Bose–Hubbard model on the square bilayer at fixed chemical potential: moment bootstrap

Each site of the infinite square bilayer (one layer directly above the other) holds any number of bosons, n = b†b. A site has 4 in-plane bonds and 1 interlayer bond.
H = −Σ_in-plane (b_i†b_j + h.c.) − 2 Σ_interlayer (b_i†b_j + h.c.) + 5 Σ n_i(n_i − 1) − 4 Σ n_i.
Bound e, the lowest energy per site over all particle numbers.

Bounds and proved ranges are rounded outwards (lower ends down, upper ends up). Gaps come from the rounded bounds.

For a first lower bound, dropping (b_i − b_j)†(b_i − b_j) ≥ 0 from every bond leaves 5n(n − 1) − 10n on each site. For n = 0, 1, 2, … this convex function starts 0, −10, −10, 0, so e ≥ −10.

Trial states give the upper bounds −7.115 from a mean-field product with ⟨n⟩ = 1.29 and |⟨b⟩| = 1.04; −7.201 from a product of clusters of 4 sites.

The bootstrap works with the moments of a large periodic lattice's ground state, which stays a ground state when averaged over the space group, complex conjugation and the global phase. Let 1 be a neighbour of site 0 across an in-plane bond and 2 be a neighbour across an interlayer bond, and average over the choices. Then
e = −4⟨n⟩ + 5⟨b†²b²⟩ − 4⟨b₀†b₁⟩ − 2⟨b₀†b₂⟩.
Minimizing this under constraints that the ground state obeys gives a lower bound. For any operators O, the matrix ⟨O†O′⟩ is positive (positivity), and ⟨[H, O]⟩ = 0 (stationarity). As no O can lower the energy, the matrix G(O, O′) = ½⟨O†[H, O′] + O′†[H, O]⟩ is positive too (stability). For example,
G(b, b) = 4⟨n⟩ − 10⟨b†²b²⟩ + 4⟨b₀†b₁⟩ + 2⟨b₀†b₂⟩
G(b†, b†) = −4 + 16⟨n⟩ + 10⟨b†²b²⟩ − 4⟨b₀†b₁⟩ − 2⟨b₀†b₂⟩
G(n, n) = 4⟨b₀†b₁⟩ + 2⟨b₀†b₂⟩
G(b², b²) = −2⟨b†²b²⟩ − 20⟨b†³b³⟩ + 8⟨b₀†²b₀b₁⟩ + 4⟨b₀†²b₀b₂⟩
G(b†b², b†b²) = −6⟨b†²b²⟩ − 26⟨b†³b³⟩ − 10⟨b†⁴b⁴⟩ + 8⟨b₀†²b₀b₁⟩ + 4⟨b₀†²b₀b₂⟩ + 4⟨b₀†³b₀²b₁⟩ + 2⟨b₀†³b₀²b₂⟩
G(b†², b†²) = 4 + 128⟨n⟩ + 122⟨b†²b²⟩ + 20⟨b†³b³⟩ − 16⟨b₀†b₁⟩ − 8⟨b₀†b₂⟩ − 8⟨b₀†²b₀b₁⟩ − 4⟨b₀†²b₀b₂⟩
G(b, b†b²) = −6⟨b†²b²⟩ − 10⟨b†³b³⟩ + 4⟨b₀†²b₀b₁⟩ + 2⟨b₀†²b₀b₂⟩

The first rung is positivity for the operators 1, b₀², b₀³, and b, b† and n on site 0 and its 5 neighbours. Later rungs add stationarity and stability, which grow with the moments in use, and these groups of operators with their adjoints (not counting any that the first rung has):
hops (10 operators): b_i†b_j, n_j on bonds at site 0
far (24 operators): b within two steps
cubics (52 operators): b_i, n_i b_i, n_i b_j, b_i†b_j² on the hops' bonds
pairs (21 operators): b_i², b_i b_j there
quartics (31 operators): b_i†²b_i², b_i†²b_i b_j, n_i n_j there
integers: ⟨O†(n₀ − m)(n₀ − m − 1)O′⟩ is positive, for m = 0…3 and O of degree 2 or less
Each dual certificate is checked in interval arithmetic. Its residual is controlled by a priori bounds ⟨b†ᵏbᵏ⟩ ≤ 2.0, 2.0, 1.7, 1.9, … for k = 1, 2, …, which follow from G(bᵏ, bᵏ) ≥ 0.

Each row keeps the earlier constraints. Where there was a choice, the first column shows the gap that each candidate would leave, and the best was taken. Gaps to −7.201 are relative to the size of the best trial state's hopping energy, which is 6.55.
gap if added | added | moments | largest matrix | e ≥ | gap | seconds (other candidates excluded)
– | first rung | 13 | 7 | −11.251 | 62% | 0.03
– | stationarity and stability | 22 | 7 | −11.251 | 62% | 0.03
hops 13%, far 62%, cubics 18%, pairs 62%, quartics 45%, integers 43% | hops | 108 | 17 | −8.076 | 13% | 0.09
far 13%, cubics 8.5%, pairs 10%, quartics 7.3%, integers 13% | quartics | 253 | 48 | −7.676 | 7.3% | 0.3
far 7.2%, cubics 6.5%, pairs 7.3%, integers 6.9% | cubics | 676 | 48 | −7.624 | 6.5% | 2
far 4.8%, pairs 6.4%, integers 6.4% | far | 887 | 48 | −7.515 | 4.8% | 3
pairs 4.8%, integers 4.7% | integers | 887 | 48 | −7.510 | 4.7% | 4
– | pairs | 887 | 48 | −7.506 | 4.7% | 4
The last rung has 86 stationarity equations. Its gap is 10% without stability, 8.5%* without quartics, 7.4% without hops, 6.8% without cubics, 6.3% without far, 4.8% without integers and still 4.7% without pairs or without stationarity. An asterisk means that the solver stalled short of the optimum, and the entry is the best that was certified with those constraints or some of them.

Some optimal moments of the first and last rungs follow. They are uncertified, and quantities at an optimum use their unrounded values. Extremizing a moment on the last rung, with the energy held below the best trial state's, proves a range for it. A dash marks a first-rung moment that isn't in e.
moment | first rung | last rung | proved range
⟨n⟩ | 1.50 | 1.31 | 1.20 to 1.41
⟨b†²b²⟩ | 0.75 | 0.88 | 0.67 to 1.07
⟨b₀†b₁⟩ | 1.50 | 1.10 | 0.91 to 1.19
⟨b₀†b₂⟩ | 1.50 | 1.14 | 0.91 to 1.24
⟨n₀n₁⟩ | – | 1.64 | 1.38 to 1.92
⟨b†³b³⟩ | – | 0.27 | 0.15 to 0.37
At the last optimum, G(b, b†b²)² ≤ G(b, b) G(b†b², b†b²) reads 1.58² ≤ 3.09 × 2.94. The density is strictly between 1 and 2, which excludes a Mott insulator of integer filling. In all, −7.506 ≤ e ≤ −7.201. Fitted to the last rung's moments, the operator A ≈ b₀ + 0.76n₀b₀ − 0.22 Σ_in-plane b_j − 0.66 Σ_interlayer b_j + 0.034n₀ Σ_in-plane b_j + 0.038n₀ Σ_interlayer b_j − 0.022 Σ_in-plane n_j b_j − 0.32 Σ_interlayer n_j b_j has ⟨A†A⟩ = 0.0016 before rounding, against 1.3 for its first term alone, so its square is a nearly tight constraint.

With stationarity, stability, hops, quartics and cubics added, at other chemical potentials:
coefficient of Σ n | e ≥ | trial state's e | ⟨n⟩
1 | −2.35 | −2.04 | 0.58 to 0.92
−3/2 | −4.66 | −4.28 | 0.85 to 1.19
−13/2 | −11.25 | −10.77 | 1.39 to 1.72
−9 | −15.52 | −15.00 | 1.65 to 1.97